Borromean windows of AAABB and its parts, in exponential wells

Particles move in the three-dimensional continuum at zero total momentum, with H = Σkᵢpᵢ² + gΣxᵢⱼ v(rᵢⱼ), p = −i∇ and v(r) = −exp(−r). Here k = ħ²/2m is 1 for A and 1/3 for B, and x is 0 for AA, 1 for AB and 0 for BB. Like particles are bosons. For AAB, ABB, AAAB, AABB and AAABB, numbered as written, bound the critical g above which H has negative spectrum. Which can be bound while none of their parts is?

Bounds are rounded outwards (lower ones down, upper ones up), which can only narrow a proved window. The table's ratios come from the printed bounds, and are also rounded outwards.

Counting nodes at zero energy shows that p² + gv first binds at g₀ ∈ [1.4457, 1.4458]. So a pair binds at g₀(kᵢ + kⱼ)/x, which is in [1.927, 1.928] for AB.
If the kinetic energy T is at least Σaᵢⱼpᵢⱼ², with each pᵢⱼ conjugate to rᵢⱼ, then H ≥ 0 for g ≤ g₀ min(a/x). The naive shares (kᵢ + kⱼ)/(number of bodies − 1) drop each pair's overall motion, and Hall and Post's (kᵢ + kⱼ)(mᵢ + mⱼ)/Σm do not. Better still, take a simplex with squared edges Dᵢⱼ, put (Dⱼₗ − Dᵢₗ)/2Dᵢⱼ of each spectator's pₗ into pᵢⱼ, match T whenever pᵢ = −pⱼ and the rest vanish, and tune D until a is nearly proportional to x. Shares and their equations are exact rationals, used unrounded, and decimals of a/x are rounded down. In the other direction, a trial state has negative energy above g = ⟨T⟩/⟨−Σxv⟩.

AAB. For AB, the naive a/x = 2/3 gives 0.963, and Hall and Post's 16/15 gives 1.542. Edges D₁₂ = 61 and D₁₃ = 35 give p₁₂ = (p₁ − p₂)/2 and p₁₃ = (p₁ − p₃)/2 − (13/35)p₂. Matching needs
a₁₂ + 1.5188 a₁₃ ≈ 2
(1/4) a₁₂ + 1.0165 a₁₃ ≈ 1.333
so T ≈ 0.01260 p₁₂² + 1.309 (p₁₃² + p₂₃²). Now a/x ≥ 1.308, and nothing binds up to 1.890. A Gaussian with ⟨r²⟩ ≈ (26.3, 15.1) has ⟨T⟩ ≤ 0.3920 and ⟨Σxv⟩ ≤ −0.1366, so its energy is negative from g = 2.870.

ABB. For AB, the naive a/x = 2/3 gives 0.963, and Hall and Post's 16/21 gives 1.101. Edges D₁₂ = 21 and D₂₃ = 23 give p₁₂ = (p₁ − p₂)/2 + (1/21)p₃ and p₂₃ = (p₂ − p₃)/2. Matching needs
1.2046 a₁₂ + (1/4) a₂₃ ≈ 1.333
0.5998 a₁₂ + a₂₃ ≈ 0.6667
so T ≈ 1.106 (p₁₂² + p₁₃²) + 0.003225 p₂₃². Now a/x ≥ 1.106, and nothing binds up to 1.598. A Gaussian with ⟨r²⟩ ≈ (15.1, 16.5) has ⟨T⟩ ≤ 0.3309 and ⟨Σxv⟩ ≤ −0.1366, so its energy is negative from g = 2.423.

AAAB. For AB, the naive a/x = 4/9 gives 0.642, and Hall and Post's 8/9 gives 1.285. Edges D₁₂ = 65 and D₁₄ = 37 give p₁₂ = (p₁ − p₂)/2 and p₁₄ = (p₁ − p₄)/2 − (14/37)(p₂ + p₃). Matching needs
(3/2) a₁₂ + 1.5431 a₁₄ ≈ 2
(1/2) a₁₂ + 1.0296 a₁₄ ≈ 1.333
so T ≈ 0.002205 (p₁₂² + p₁₃² + p₂₃²) + 1.294 (p₁₄² + p₂₄² + p₃₄²). Now a/x ≥ 1.293, and nothing binds up to 1.869. A Gaussian with ⟨r²⟩ ≈ (26.5, 15.1) has ⟨T⟩ ≤ 0.5803 and ⟨Σxv⟩ ≤ −0.2050, so its energy is negative from g = 2.831.

AABB. For AB, the naive a/x = 4/9 gives 0.642, and Hall and Post's 2/3 gives 0.963. Edges D₁₂ = 120, D₁₃ = 82 and D₃₄ = 69 give p₁₂ = (p₁ − p₂)/2, p₁₃ = (p₁ − p₃)/2 − (19/82)p₂ − (13/164)p₄ and p₃₄ = (p₃ − p₄)/2. Matching needs
a₁₂ + 2.1416 a₁₃ ≈ 2
(1/4) a₁₂ + 1.4308 a₁₃ + (1/4) a₃₄ ≈ 1.333
0.7081 a₁₃ + a₃₄ ≈ 0.6667
so T ≈ 0.01253 p₁₂² + 0.9280 (p₁₃² + p₁₄² + p₂₃² + p₂₄²) + 0.009558 p₃₄². Now a/x ≥ 0.9280, and nothing binds up to 1.341. A Gaussian with ⟨r²⟩ ≈ (22.1, 15.1, 12.7) has ⟨T⟩ ≤ 0.5574 and ⟨Σxv⟩ ≤ −0.2733, so its energy is negative from g = 2.040.

AAABB. For AB, the naive a/x = 1/3 gives 0.481, and Hall and Post's 16/27 gives 0.856. Edges D₁₂ = 113, D₁₄ = 74 and D₄₅ = 53 give p₁₂ = (p₁ − p₂)/2, p₁₄ = (p₁ − p₄)/2 − (39/148)(p₂ + p₃) − (21/148)p₅ and p₄₅ = (p₄ − p₅)/2. Matching needs
(3/2) a₁₂ + 2.3318 a₁₄ ≈ 2
(1/2) a₁₂ + 1.5535 a₁₄ + (1/4) a₄₅ ≈ 1.333
0.7694 a₁₄ + a₄₅ ≈ 0.6667
so T ≈ 0.001998 (p₁₂² + p₁₃² + p₂₃²) + 0.8564 (p₁₄² + p₁₅² + p₂₄² + p₂₅² + p₃₄² + p₃₅²) + 0.007698 p₄₅². Now a/x ≥ 0.8564, and nothing binds up to 1.238. A Gaussian with ⟨r²⟩ ≈ (23.0, 15.1, 10.8) has ⟨T⟩ ≤ 0.7696 and ⟨Σxv⟩ ≤ −0.4100, so its energy is negative from g = 1.878.

Sums of correlated Gaussians (their number and time in brackets) give upper bounds. A cluster also has negative spectrum once any part of it does, which gives the better upper bound 1.928 for AAB (from AB) and 1.928 for AAAB (from AB). The last column is the critical g relative to the g at which one of the cluster's pairs first binds, so it is at most 1.
cluster | critical g ≥ | ≤, small basis | ≤, large basis | ratio
AAB | 1.890 | 1.936 (8, 0.1 s) | 1.929 (32, 1.3 s) | [0.980, 1.000]
ABB | 1.598 | 1.832 (8, 0.1 s) | 1.820 (32, 1.3 s) | [0.828, 0.945]
AAAB | 1.869 | 1.957 (6, 0.2 s) | 1.930 (28, 2.7 s) | [0.969, 1.000]
AABB | 1.341 | 1.644 (10, 0.4 s) | 1.638 (48, 11 s) | [0.695, 0.851]
AAABB | 1.238 | 1.546 (6, 0.7 s) | 1.535 (28, 19 s) | [0.642, 0.797]
For AAB no window below the pair's 1.927 is proved. ABB is bound with no bound part for 1.820 < g ≤ 1.927. For AAAB no window below the pair's 1.927 is proved. AABB has negative spectrum before any pair does, but ABB is only excluded up to 1.598, so which of them binds first is undecided. AAABB has negative spectrum before any pair does, but AABB is only excluded up to 1.341, so which of them binds first is undecided.